Anticommuting sets for ten Majorana fermions with eleven couplings

The γᵢ are Hermitian, with γᵢγⱼ + γⱼγᵢ = 2δᵢⱼ, and act on 32 states, of both fermion parities. A string is a Hermitian product such as iγ₁γ₂, and squares to 1. Enclose the lowest eigenvalue E₀ of
  (a) H = −iγ₄γ₈ + 3iγ₅γ₈ + 3γ₁γ₂γ₇γ₉ + 2γ₁γ₂γ₈γ₁₀ + 2γ₁γ₄γ₅γ₆ + γ₁γ₇γ₉γ₁₀ − γ₂γ₃γ₄γ₅ − 2γ₂γ₃γ₈γ₁₀ − 2γ₂γ₄γ₆γ₈ + γ₂γ₄γ₇γ₉ + 2γ₄γ₅γ₆γ₈
  (b) H = iγ₄γ₈ + iγ₅γ₈ + γ₁γ₂γ₇γ₉ + γ₁γ₂γ₈γ₁₀ − 2γ₁γ₄γ₅γ₆ − γ₁γ₇γ₉γ₁₀ − γ₂γ₃γ₄γ₅ − 2γ₂γ₃γ₈γ₁₀ − 2γ₂γ₄γ₆γ₈ − 2γ₂γ₄γ₇γ₉ + 2γ₄γ₅γ₆γ₈

Bounds are rounded outwards (lower ones down, upper ones up). Percentages come from the rounded numbers as printed.

(a) Giving each term its own lowest eigenvalue, E₀ ≥ −20. These terms anticommute:
  iγ₄γ₈ with iγ₅γ₈, γ₁γ₂γ₈γ₁₀, γ₁γ₄γ₅γ₆, γ₂γ₃γ₄γ₅, γ₂γ₃γ₈γ₁₀, γ₂γ₄γ₇γ₉
  iγ₅γ₈ with γ₁γ₂γ₈γ₁₀, γ₁γ₄γ₅γ₆, γ₂γ₃γ₄γ₅, γ₂γ₃γ₈γ₁₀, γ₂γ₄γ₆γ₈
  γ₁γ₂γ₇γ₉ with γ₁γ₄γ₅γ₆, γ₁γ₇γ₉γ₁₀, γ₂γ₃γ₄γ₅, γ₂γ₃γ₈γ₁₀, γ₂γ₄γ₆γ₈, γ₂γ₄γ₇γ₉
  γ₁γ₂γ₈γ₁₀ with γ₁γ₄γ₅γ₆, γ₂γ₃γ₄γ₅, γ₂γ₃γ₈γ₁₀, γ₂γ₄γ₇γ₉, γ₄γ₅γ₆γ₈
  γ₁γ₄γ₅γ₆ with γ₁γ₇γ₉γ₁₀, γ₂γ₄γ₇γ₉, γ₄γ₅γ₆γ₈
  γ₁γ₇γ₉γ₁₀ with γ₂γ₃γ₈γ₁₀
  γ₂γ₃γ₈γ₁₀ with γ₂γ₄γ₇γ₉, γ₄γ₅γ₆γ₈
  γ₂γ₄γ₆γ₈ with γ₄γ₅γ₆γ₈
  γ₂γ₄γ₇γ₉ with γ₄γ₅γ₆γ₈
A sum Σ aP of mutually anticommuting strings squares to Σ a², so it is at least −√(Σ a²). Splitting the terms into such groups,
  −γ₂γ₃γ₄γ₅ − iγ₄γ₈ + 3iγ₅γ₈ + 2γ₁γ₂γ₈γ₁₀ ≥ −√(1 + 1 + 9 + 4) = −√15
  2γ₁γ₄γ₅γ₆ + 3γ₁γ₂γ₇γ₉ + γ₁γ₇γ₉γ₁₀ ≥ −√(4 + 9 + 1) = −√14
  2γ₄γ₅γ₆γ₈ + γ₂γ₄γ₇γ₉ − 2γ₂γ₃γ₈γ₁₀ ≥ −√(4 + 1 + 4) = −3
  −2γ₂γ₄γ₆γ₈ ≥ −2
and E₀ ≥ −5 − √14 − √15 ≥ −12.6147.

Putting a = ⟨P⟩ gives Σ⟨P⟩² ≤ 1 on any such set. These inequalities can be added with weights, even where the sets overlap. The weighted sets
  1 × {iγ₅γ₈, γ₂γ₄γ₆γ₈}
  3 × {γ₁γ₂γ₇γ₉, γ₂γ₄γ₆γ₈}
  2 × {iγ₄γ₈, iγ₅γ₈, γ₁γ₂γ₈γ₁₀, γ₂γ₃γ₄γ₅}
  1 × {iγ₄γ₈, iγ₅γ₈, γ₁γ₂γ₈γ₁₀, γ₁γ₄γ₅γ₆}
  4 × {γ₁γ₂γ₈γ₁₀, γ₁γ₄γ₅γ₆, γ₂γ₄γ₇γ₉, γ₄γ₅γ₆γ₈}
  2 × {iγ₄γ₈, iγ₅γ₈, γ₁γ₂γ₈γ₁₀, γ₂γ₃γ₈γ₁₀}
  3 × {γ₁γ₂γ₇γ₉, γ₁γ₇γ₉γ₁₀, γ₂γ₃γ₈γ₁₀}
add up to 5⟨iγ₄γ₈⟩² + 6⟨iγ₅γ₈⟩² + 6⟨γ₁γ₂γ₇γ₉⟩² + 9⟨γ₁γ₂γ₈γ₁₀⟩² + 5⟨γ₁γ₄γ₅γ₆⟩² + 3⟨γ₁γ₇γ₉γ₁₀⟩² + 2⟨γ₂γ₃γ₄γ₅⟩² + 5⟨γ₂γ₃γ₈γ₁₀⟩² + 4⟨γ₂γ₄γ₆γ₈⟩² + 4⟨γ₂γ₄γ₇γ₉⟩² + 4⟨γ₄γ₅γ₆γ₈⟩² ≤ 16. By Cauchy–Schwarz, with each squared coupling divided by its coefficient in that sum,
  ⟨H⟩² ≤ 16·(1/5 + 9/6 + 9/6 + 4/9 + 4/5 + 1/3 + 1/2 + 4/5 + 4/4 + 1/4 + 4/4) = 5996/45,
so E₀ ≥ −11.5432.

For an upper bound, start from the uniform mixture with iγ₄γ₆ = 1, iγ₅γ₈ = γ₁γ₂γ₇γ₉ = −1. With c = cos θ and s = sin θ, U = exp(iθG/2) has U†PU = cP + i·sPG if P anticommutes with G. Apply U in turn for
  G = γ₁γ₂γ₅γ₁₀, c₁ = 12/13, s₁ = −5/13
  G = iγ₁γ₄γ₆γ₇γ₈γ₉, c₂ = 24/25, s₂ = 7/25
  G = iγ₁γ₃γ₇γ₈γ₉γ₁₀, c₃ = 40/41, s₃ = 9/41
  G = iγ₂γ₄γ₅γ₆γ₇γ₉, c₄ = 40/41, s₄ = −9/41
Only products of the fixed strings have nonzero means in the starting state, so ⟨iγ₄γ₈⟩ = ⟨γ₁γ₇γ₉γ₁₀⟩ = ⟨γ₂γ₃γ₄γ₅⟩ = ⟨γ₂γ₄γ₇γ₉⟩ = 0, ⟨iγ₅γ₈⟩ = ⟨γ₄γ₅γ₆γ₈⟩ = −c₁c₂c₃c₄ = −18432/21853, ⟨γ₁γ₂γ₇γ₉⟩ = −c₂c₃c₄ = −1536/1681, ⟨γ₁γ₂γ₈γ₁₀⟩ = s₁c₃c₄ = −8000/21853, ⟨γ₁γ₄γ₅γ₆⟩ = c₂c₃s₄ = −1728/8405, ⟨γ₂γ₃γ₈γ₁₀⟩ = c₂s₃c₄ = 1728/8405, ⟨γ₂γ₄γ₆γ₈⟩ = s₂c₃c₄ = 448/1681. This gives ⟨H⟩ = 3·(−18432/21853) + 3·(−1536/1681) + 2·(−8000/21853) + 2·(−1728/8405) − 2·(1728/8405) − 2·(448/1681) + 2·(−18432/21853) ≤ −9.0460.

Hence −11.5432 ≤ E₀ ≤ −9.0460, a gap of 28% of the trial energy's depth below the spectrum's mean (at 0). Numerically (uncertified) E₀ ≈ −10.6068, so the upper bound has 63% of the slack. In the numerical ground state the sets have Σ⟨P⟩² ≈ 0.83, 0.91, 0.75, 0.97, 0.94, 0.97, 0.96. Equality in the bound would need, among other things, ⟨γ₁γ₇γ₉γ₁₀⟩ ≈ −0.46, ⟨γ₂γ₃γ₄γ₅⟩ ≈ 0.69 and ⟨γ₂γ₄γ₆γ₈⟩ ≈ 0.69, where that state has −0.03, 0.35 and 0.55.

(b) Term by term, E₀ ≥ −16. Grouping the terms,
  −γ₂γ₃γ₄γ₅ + iγ₄γ₈ ≥ −√(1 + 1) = −√2
  −2γ₁γ₄γ₅γ₆ + 2γ₄γ₅γ₆γ₈ − 2γ₂γ₄γ₇γ₉ + γ₁γ₂γ₈γ₁₀ ≥ −√(4 + 4 + 4 + 1) = −√13
  iγ₅γ₈ − 2γ₂γ₄γ₆γ₈ ≥ −√(1 + 4) = −√5
  γ₁γ₂γ₇γ₉ − 2γ₂γ₃γ₈γ₁₀ − γ₁γ₇γ₉γ₁₀ ≥ −√(1 + 4 + 1) = −√6
and E₀ ≥ −√2 − √5 − √6 − √13 ≥ −9.7054.

The weighted sets
  1 × {iγ₅γ₈, γ₂γ₄γ₆γ₈}
  2 × {γ₂γ₄γ₆γ₈, γ₄γ₅γ₆γ₈}
  2 × {iγ₄γ₈, iγ₅γ₈, γ₁γ₂γ₈γ₁₀, γ₂γ₃γ₄γ₅}
  4 × {γ₁γ₂γ₈γ₁₀, γ₁γ₄γ₅γ₆, γ₂γ₄γ₇γ₉, γ₄γ₅γ₆γ₈}
  1 × {iγ₄γ₈, γ₁γ₂γ₈γ₁₀, γ₂γ₃γ₈γ₁₀, γ₂γ₄γ₇γ₉}
  3 × {γ₁γ₂γ₇γ₉, γ₁γ₇γ₉γ₁₀, γ₂γ₃γ₈γ₁₀}
add up to 3⟨iγ₄γ₈⟩² + 3⟨iγ₅γ₈⟩² + 3⟨γ₁γ₂γ₇γ₉⟩² + 7⟨γ₁γ₂γ₈γ₁₀⟩² + 4⟨γ₁γ₄γ₅γ₆⟩² + 3⟨γ₁γ₇γ₉γ₁₀⟩² + 2⟨γ₂γ₃γ₄γ₅⟩² + 4⟨γ₂γ₃γ₈γ₁₀⟩² + 3⟨γ₂γ₄γ₆γ₈⟩² + 5⟨γ₂γ₄γ₇γ₉⟩² + 6⟨γ₄γ₅γ₆γ₈⟩² ≤ 13. By Cauchy–Schwarz,
  ⟨H⟩² ≤ 13·(1/3 + 1/3 + 1/3 + 1/7 + 4/4 + 1/3 + 1/2 + 4/4 + 4/3 + 4/5 + 4/6) = 18499/210,
so E₀ ≥ −9.3857.

For an upper bound, start from the uniform mixture with γ₂γ₃γ₄γ₅ = γ₁γ₄γ₅γ₆ = γ₂γ₄γ₆γ₈ = γ₂γ₃γ₈γ₁₀ = 1. Apply U in turn for
  G = iγ₁γ₂γ₃γ₇γ₈γ₉, c₁ = 4/5, s₁ = −3/5
  G = iγ₁γ₈, c₂ = 24/25, s₂ = 7/25
Then ⟨iγ₄γ₈⟩ = ⟨iγ₅γ₈⟩ = ⟨γ₁γ₂γ₇γ₉⟩ = ⟨γ₁γ₂γ₈γ₁₀⟩ = 0, ⟨γ₁γ₄γ₅γ₆⟩ = ⟨γ₂γ₃γ₈γ₁₀⟩ = c₁c₂ = 96/125, ⟨γ₁γ₇γ₉γ₁₀⟩ = −s₁c₂ = 72/125, ⟨γ₂γ₃γ₄γ₅⟩ = 1, ⟨γ₂γ₄γ₆γ₈⟩ = c₂ = 24/25, ⟨γ₂γ₄γ₇γ₉⟩ = −s₁ = 3/5, ⟨γ₄γ₅γ₆γ₈⟩ = −c₁s₂ = −28/125. This gives ⟨H⟩ = −2·(96/125) − 72/125 − 1 − 2·(96/125) − 2·(24/25) − 2·(3/5) + 2·(−28/125) = −8.216.

Hence −9.3857 ≤ E₀ ≤ −8.216, a gap of 14% of the trial energy's depth below the spectrum's mean (at 0). Numerically E₀ ≈ −8.8011, so the upper bound has 50% of the slack. In the ground state the sets have Σ⟨P⟩² ≈ 0.86, 0.90, 0.94, 0.93, 0.85, 0.93. Equality in the bound would need, among other things, ⟨iγ₄γ₈⟩ ≈ −0.46, ⟨γ₄γ₅γ₆γ₈⟩ ≈ −0.46 and ⟨γ₁γ₂γ₇γ₉⟩ ≈ −0.46, where that state has −0.23, −0.36 and −0.29.